Casimir inequalities for a spin-(1, ½, ½, ½) Heisenberg strip with four sites and one hexagon per cell

Each cell n ∈ ℤ has spins aₙ, bₙ, cₙ and dₙ of lengths 1, ½, ½ and ½ (ħ = 1), and

H = Σₙ [aₙ·bₙ + cₙ·aₙ₊₁ + aₙ·aₙ₊₁ + bₙ·dₙ + dₙ·cₙ₊₁].

Bound the ground-state energy per cell, e, in exact rationals by adding angular momenta.

Bounds and percentage ranges are rounded outwards (lower ends down, upper ends up). The gap and percentages come from the printed bounds.

Averaged over n, let x = ⟨aₙ·bₙ + cₙ·aₙ₊₁⟩/2, y = ⟨aₙ·aₙ₊₁⟩ and z = ⟨bₙ·dₙ + dₙ·cₙ₊₁⟩/2, so that e = 2x + y + 2z. A block here is two groups of spins, with one coupling inside each and one between them. The pairs in a group of total length A add up to [A(A + 1) − Σs(s + 1)]/2, and groups of lengths A ≥ B have a scalar product in [−B(A + 1), AB]. A block's lowest level, averaged over its images under the lattice's symmetries, is a linear inequality on the means, and a linear program combines these.

Single bonds give x ≥ −1, y ≥ −2 and z ≥ −3/4, so e ≥ −2 − 2 − 3/2 = −11/2 = −5.5.

Blocks of three spins:
- b₁·(a₁ + d₁) ≥ −½×(3/2 + 1), so x + z ≥ −5/4 (the last optimum had −7/4).
- a₂·(a₁ + a₃) ≥ −1×(2 + 1), so y ≥ −3/2 (was −2).
Then e = 2(x + z) + y ≥ −5/2 − 3/2 = −4. An optimal point is x = −1, y = −3/2, z = −1/4.

Blocks of up to four spins:
- a₂·(a₁ + c₁ + a₃) ≥ −1×(5/2 + 1), so x + 2y ≥ −7/2 (was −4).
- d₁·(b₁ + c₂) ≥ −½×(1 + 1), so z ≥ −1/2.
Then e = (1/2)(x + 2y) + (3/2)(x + z) + (1/2)z ≥ −7/4 − 15/8 − 1/4 = −31/8 = −3.875. An optimal point is x = −3/4, y = −11/8, z = −1/2.

Blocks of five spins:
- a₂·(a₁ + c₁ + b₂ + a₃) ≥ −1×(3 + 1), so x + y ≥ −2 (was −17/8).
Then e = (x + y) + (x + z) + z ≥ −2 − 5/4 − 1/2 = −15/4 = −3.75. An optimal point is x = −3/4, y = −5/4, z = −1/2. Such blocks of six gain nothing in x, y and z alone.

All two-group blocks of up to six among nine consecutive spins (ordered a₁, b₁, c₁, d₁, a₂, …), with 21 unknowns, stay at −15/4.

From above, take products of blocks in which two groups at full length are coupled to their least total spin. The projection theorem gives the moments, and a bond between blocks has their product. Periods of 1 and 2 cells were searched.
- Single spins, repeated every two cells: point a₁, c₁, d₁, b₂ up and b₁, a₂, c₂, d₂ down. Then x = −1/2, y = −1 and z = −1/4, so e ≤ −5/2 = −2.5.
- Pairs: nothing lower was found.
- Up to five spins, repeated every two cells: couple a₁ + c₁ + b₂ (spin 2) with a₂ to total spin 1, pointing up, so that, for example, ⟨a₁·a₂⟩ = −3/2, ⟨c₁·a₂⟩ = −3/4, ⟨aᶻ₁⟩ = 3/4, ⟨cᶻ₁⟩ = 3/8 and ⟨aᶻ₂⟩ = −1/2; couple b₁ + c₂ (spin 1) with d₁ to total spin ½, pointing down, so that, for example, ⟨b₁·d₁⟩ = −1/2, ⟨bᶻ₁⟩ = −1/3 and ⟨dᶻ₁⟩ = 1/6; point d₂ down. Then x = (−2×1/4 − 2×3/4)/4 = −1/2, y = (−3/2 − 3/8)/2 = −15/16 and z = (−2×1/2 − 2×3/16)/4 = −11/32, so e ≤ −21/8 = −2.625.

Numerically, locally translation-invariant density matrices on 9 spins certify e ≥ −3.507 (0.6 s for the best cluster tried), and a matrix-product state of bond dimension 32 certifies e ≤ −3.337 (1 s). The gap between the rational bounds −15/4 and −21/8 is 1.13, about 34% of |e| ≈ 3.337. By the numerical bounds, the rational lower bound's own error is 21 to 37% of that gap.

The matrix-product state has x = −0.647, y = −1.156 and z = −0.443 (uncertified). Its excess over −15/4, which includes its own error, is the sum of each inequality's slack times its multiplier:

inequality | slack | multiplier | product
x + y ≥ −2 | 0.197 | 1 | 0.197
x + z ≥ −5/4 | 0.160 | 1 | 0.160
z ≥ −1/2 | 0.057 | 1 | 0.057

These products, from the rounded means, add up to 0.414.

With coupling J on the z bonds, e = 2x + y + 2Jz. The inequalities above give:

J | optimal x, y, z | e ≥
0 to 1/2 | −1, −1, −1/4 | −3 − (1/2)J
1/2 to 4 | −3/4, −5/4, −1/2 | −11/4 − J